Three lower bounds compared for a linear rotor in an axial field

(a) A linear rotor has H = L² + V with V = (1/2) cos θ − (1/4) cos³θ, in units of its rotational constant. E₀ is its lowest energy. Bound E₀ by a solvable potential, by a factorization and by Temple's inequality.
(b) As in (a), with V = (1/2) cos θ − (1/2) cos³θ.

Bounds are rounded outwards (lower ones down, upper ones up), and energy variances are rounded up. Gaps, percentages and ratios of misses come from the rounded numbers as printed.

(a) The ground state has no node, so work among functions of θ alone. Here ∇²ψ = ψ″ + ψ′ cot θ, with weight sin θ. With c = cos θ ∈ [−1, 1], V = c/2 − c³/4.

Without V, level n is n(n + 1). Since
  V + 7/25 = −c³/4 + c/2 + 7/25 = (c + 4/5)²(2/5 − c/4) + (c/50 + 3/125) ≥ 0
min–max gives E₀ ≥ −7/25.

For real W(θ), integrating ‖ψ′ + Wψ‖² by parts gives H = A†A + U, with A = d/dθ + W and U = V + div W − W², where div W = W′ + W cot θ. As A†A ≥ 0, E₀ ≥ inf U, and a number lies under U if the difference can be written with no negative term. With W = (bc² + a) sin θ, U = b²c⁶ + (2ab − b²)c⁴ + (4b − 1/4)c³ + (a² − 2ab)c² + (2a − 2b + 1/2)c − a², and inf U is largest near a = −0.177 and b = 0.0682. For W = (c²/15 − 11/60) sin θ,
  div W = 4c³/15 − c/2 and W² = −c⁶/225 + 13c⁴/450 − 209c²/3600 + 121/3600
  U = c⁶/225 − 13c⁴/450 + c³/60 + 209c²/3600 − 121/3600
  U + 7/200 = c²(c + 1)[(1 − c)[(1/225)(c + 1)(1 − c) + 1/50] + 1/60] + 61c²/3600 + 1/720 ≥ 0
so E₀ ≥ −7/200 = −0.035.

Let E₁ be the next level in this sector. Without V, level n is n(n + 1). Since
  V + 1/3 = −c³/4 + c/2 + 1/3 = (c + 2/3)²(1/3 − c/4) + (c/6 + 5/27) ≥ 0
min–max gives E₁ ≥ 2 − 1/3 = 5/3. If E₁ ≥ ρ, then (H − E₀)(H − ρ) ≥ 0, so a state of mean energy η < ρ and variance σ² gives Temple's bounds η − σ²/(ρ − η) ≤ E₀ ≤ η.

For ψ = 1 − c/5, Hψ = c⁴/20 − c³/4 − c²/10 + c/10. Averaging over the normalized measure, ⟨cⁿ⁺²⟩/⟨cⁿ⟩ = (n + 1)/(n + 3) and odd moments vanish, so ⟨c²⟩ = 1/3, ⟨c⁴⟩ = 1/5, ⟨c⁶⟩ = 1/7 and ⟨c⁸⟩ = 1/9. Then
  ‖ψ‖² = ⟨c²/25 − 2c/5 + 1⟩ = 1/75 + 1 = 76/75
  (ψ, Hψ) = ⟨−c⁵/100 + c⁴/10 − 23c³/100 − 3c²/25 + c/10⟩ = 1/50 − 1/25 = −1/50
  ‖Hψ‖² = ⟨c⁸/400 − c⁷/40 + 21c⁶/400 + 3c⁵/50 − c⁴/25 − c³/50 + c²/100⟩ = 1/3600 + 3/400 − 1/125 + 1/300 = 7/2250
so η = (−1/50)/(76/75) = −3/152 and σ² = (7/2250)/(76/75) − (3/152)² < 0.00269. Thus E₀ ≥ −3/152 − 0.00269/(5/3 + 3/152) > −0.02134.

So −0.02134 ≤ E₀ ≤ −0.01973, a gap of 0.64% of the zero-point energy (0.252). Numerically (uncertified) E₀ ≈ −0.020364. On the same scale the lower bounds −0.28000, −0.03500 and −0.02134 miss it by 103%, 5.8% and 0.39%, and the upper by 0.25%. Here Temple's inequality comes 0.014636/0.000976 ≈ 15 times closer than the factorization.

(b) With c = cos θ ∈ [−1, 1], V = c/2 − c³/2.

Without V, level n is n(n + 1). Since
  V + 1/5 = −c³/2 + c/2 + 1/5 = (c + 3/5)²(11/20 − c/2) + (1/20)(c + 1/5)² ≥ 0
min–max gives E₀ ≥ −1/5.

With W = (bc² + a) sin θ, U = b²c⁶ + (2ab − b²)c⁴ + (4b − 1/2)c³ + (a² − 2ab)c² + (2a − 2b + 1/2)c − a², and inf U is largest near a = −0.120 and b = 0.127. For W = (c²/8 − 1/8) sin θ,
  div W = c³/2 − c/2 and W² = −c⁶/64 + 3c⁴/64 − 3c²/64 + 1/64
  U = c⁶/64 − 3c⁴/64 + 3c²/64 − 1/64
  U + 1/64 = c⁶/64 − 3c⁴/64 + 3c²/64 = (1/64)c²(c² − 3/2)² + 3c²/256 ≥ 0
so E₀ ≥ −1/64 > −0.0157.

Without V, level n is n(n + 1). Since
  V + 1/5 = −c³/2 + c/2 + 1/5 = (c + 3/5)²(11/20 − c/2) + (1/20)(c + 1/5)² ≥ 0
min–max gives E₁ ≥ 2 − 1/5 = 9/5.

For ψ = 1 − c/8, Hψ = c⁴/16 − c³/2 − c²/16 + c/4. Averaging over the normalized measure, ⟨cⁿ⁺²⟩/⟨cⁿ⟩ = (n + 1)/(n + 3) and odd moments vanish, so ⟨c²⟩ = 1/3, ⟨c⁴⟩ = 1/5, ⟨c⁶⟩ = 1/7 and ⟨c⁸⟩ = 1/9. Then
  ‖ψ‖² = ⟨c²/64 − c/4 + 1⟩ = 1/192 + 1 = 193/192
  (ψ, Hψ) = ⟨−c⁵/128 + c⁴/8 − 63c³/128 − 3c²/32 + c/4⟩ = 1/40 − 1/32 = −1/160
  ‖Hψ‖² = ⟨c⁸/256 − c⁷/16 + 31c⁶/128 + 3c⁵/32 − 63c⁴/256 − c³/32 + c²/16⟩ = 1/2304 + 31/896 − 63/1280 + 1/48 = 67/10080
so η = (−1/160)/(193/192) = −6/965 and σ² = (67/10080)/(193/192) − (6/965)² < 0.00658. Thus E₀ ≥ −6/965 − 0.00658/(9/5 + 6/965) > −0.0099.

So −0.0099 ≤ E₀ ≤ −0.0062, a gap of 2.0% of the zero-point energy (0.185). Numerically (uncertified) E₀ ≈ −0.00712. On the same scale the lower bounds −0.2000, −0.0157 and −0.0099 miss it by 104%, 4.6% and 1.5%, and the upper by 0.50%. Here Temple's inequality comes 0.00858/0.00278 ≈ 3.1 times closer than the factorization.